A waveguide of width 5 with one bulge

x | 0 | 4 | 6 | 8 | 12 | 14 | 16 | 18 | 20 | 23 | 25
ceiling | 5 | 4 | 5 | 5 | 4 | 3 | 5 | 8 | 8 | 9 | 5
floor | 0 | 0 | 0 | 0 | 0 | 0 | 0 | 0 | 0 | 0 | 0

Two hard walls run straight between these heights, and level beyond them. Bound the eigenvalues λₙ of −∇² below the continuum.

Bounds are rounded outwards (lower ones down, upper ones up), and all levels with the potential V are rounded down. Gaps and percentages come from the printed numbers.

The continuum's edge is π²/25 = 0.3947842. A cross-section of width w costs at least V = π²/w², so the lowest level of −f″ + Vf is a lower bound. Trial states f(x) times the local transverse ground state instead see W = V + (π²(a² + ab + b²)/3 + (a − b)²/4)/w², where a and b are the floor's and ceiling's slopes. So every level of −f″ + Wf is an upper bound (Born–Huang).

x | w | a, b | Ww²
0 to 4 | 5 to 4 | 0, −1/4 | 49π²/48 + 1/64 = 10.09
4 to 6 | 4 to 5 | 0, 1/2 | 13π²/12 + 1/16 = 10.75
6 to 8 | 5 | 0, 0 | π² = 9.870
8 to 12 | 5 to 4 | 0, −1/4 | 49π²/48 + 1/64 = 10.09
12 to 14 | 4 to 3 | 0, −1/2 | 13π²/12 + 1/16 = 10.75
14 to 16 | 3 to 5 | 0, 1 | 4π²/3 + 1/4 = 13.41
16 to 18 | 5 to 8 | 0, 3/2 | 7π²/4 + 9/16 = 17.83
18 to 20 | 8 | 0, 0 | π² = 9.870
20 to 23 | 8 to 9 | 0, 1/3 | 28π²/27 + 1/36 = 10.26
23 to 25 | 9 to 5 | 0, −2 | 7π²/3 + 1 = 24.03

At the energy edge − κ², the solution that decays on the left starts with f′/f = κ. By Sturm, a level lies lower exactly if f has a node or ends with f′/f < −κ. In unit steps, integrate with each step's least V at κ = 0.44, and with its largest W at κ = 0.31. The integration carries unrounded values.

to x | w there | least V | f′/f | largest W | f′/f
1 | 19/4 | 0.395 | 0.440 | 0.447 | 0.349
2 | 9/2 | 0.437 | 0.468 | 0.498 | 0.404
3 | 17/4 | 0.487 | 0.511 | 0.559 | 0.469
4 | 4 | 0.546 | 0.563 | 0.631 | 0.540
5 | 9/2 | 0.487 | 0.544 | 0.672 | 0.589
6 | 5 | 0.395 | 0.480 | 0.531 | 0.520
7 | 5 | 0.395 | 0.456 | 0.395 | 0.408
8 | 5 | 0.395 | 0.447 | 0.395 | 0.359
9 | 19/4 | 0.395 | 0.443 | 0.447 | 0.373
10 | 9/2 | 0.437 | 0.469 | 0.498 | 0.415
11 | 17/4 | 0.487 | 0.511 | 0.559 | 0.474
12 | 4 | 0.546 | 0.563 | 0.631 | 0.542
13 | 7/2 | 0.617 | 0.621 | 0.878 | 0.707
14 | 3 | 0.806 | 0.742 | 1.195 | 0.906
15 | 4 | 0.617 | 0.670 | 1.490 | 1.069
16 | 5 | 0.395 | 0.523 | 0.838 | 0.800
17 | 13/2 | 0.234 | 0.366 | 0.713 | 0.684
18 | 8 | 0.154 | 0.232 | 0.422 | 0.484
19 | 8 | 0.154 | 0.149 | 0.154 | 0.220
20 | 8 | 0.154 | 0.088 | 0.154 | 0.056
21 | 25/3 | 0.142 | 0.025 | 0.160 | −0.085
22 | 26/3 | 0.131 | −0.045 | 0.148 | −0.267
23 | 9 | 0.122 | −0.132 | 0.137 | −0.612
24 | 7 | 0.122 | −0.248 | 0.490 | −1.017
25 | 5 | 0.201 | −0.329 | 0.961 | −2.934

The first ends above −0.44 with no node, so no level is below 0.2011. The second ends below −0.31, so λ₁ ≤ 0.2987. These and finer steps give these levels, where with V only the first is a bound:

step | levels with V | with W
1 | 0.2060, 0.3745 | 0.2924
1/4 | 0.2162, 0.39117 | 0.2735
1/32 | 0.2197, 0.394346 | 0.2688

Cutting off a lead 1.5 widths down with a Robin wall of coefficient κ leaves a tail that costs at least its threshold minus κ². So λₙ is at least the smaller of that and the cut region's n-th level, which finite elements bound by Lehmann–Goerisch. The same functions, with tails that decay at the rate κ, give upper bounds. Binding is the edge minus the upper bound.

n | κ | lower | upper | binding/edge | gap/binding
1 | 0.38 | 0.250347 | 0.250349 | 36.6% | 0.0014%

Neumann cuts at x = 0 and 25 leave level 2 at or above 0.4585, so exactly one level lies below the edge. Of the binding energy of λ₁, in steps of 1/32, V gives 121%, and W gives 87%. The stepped V also has one spurious level.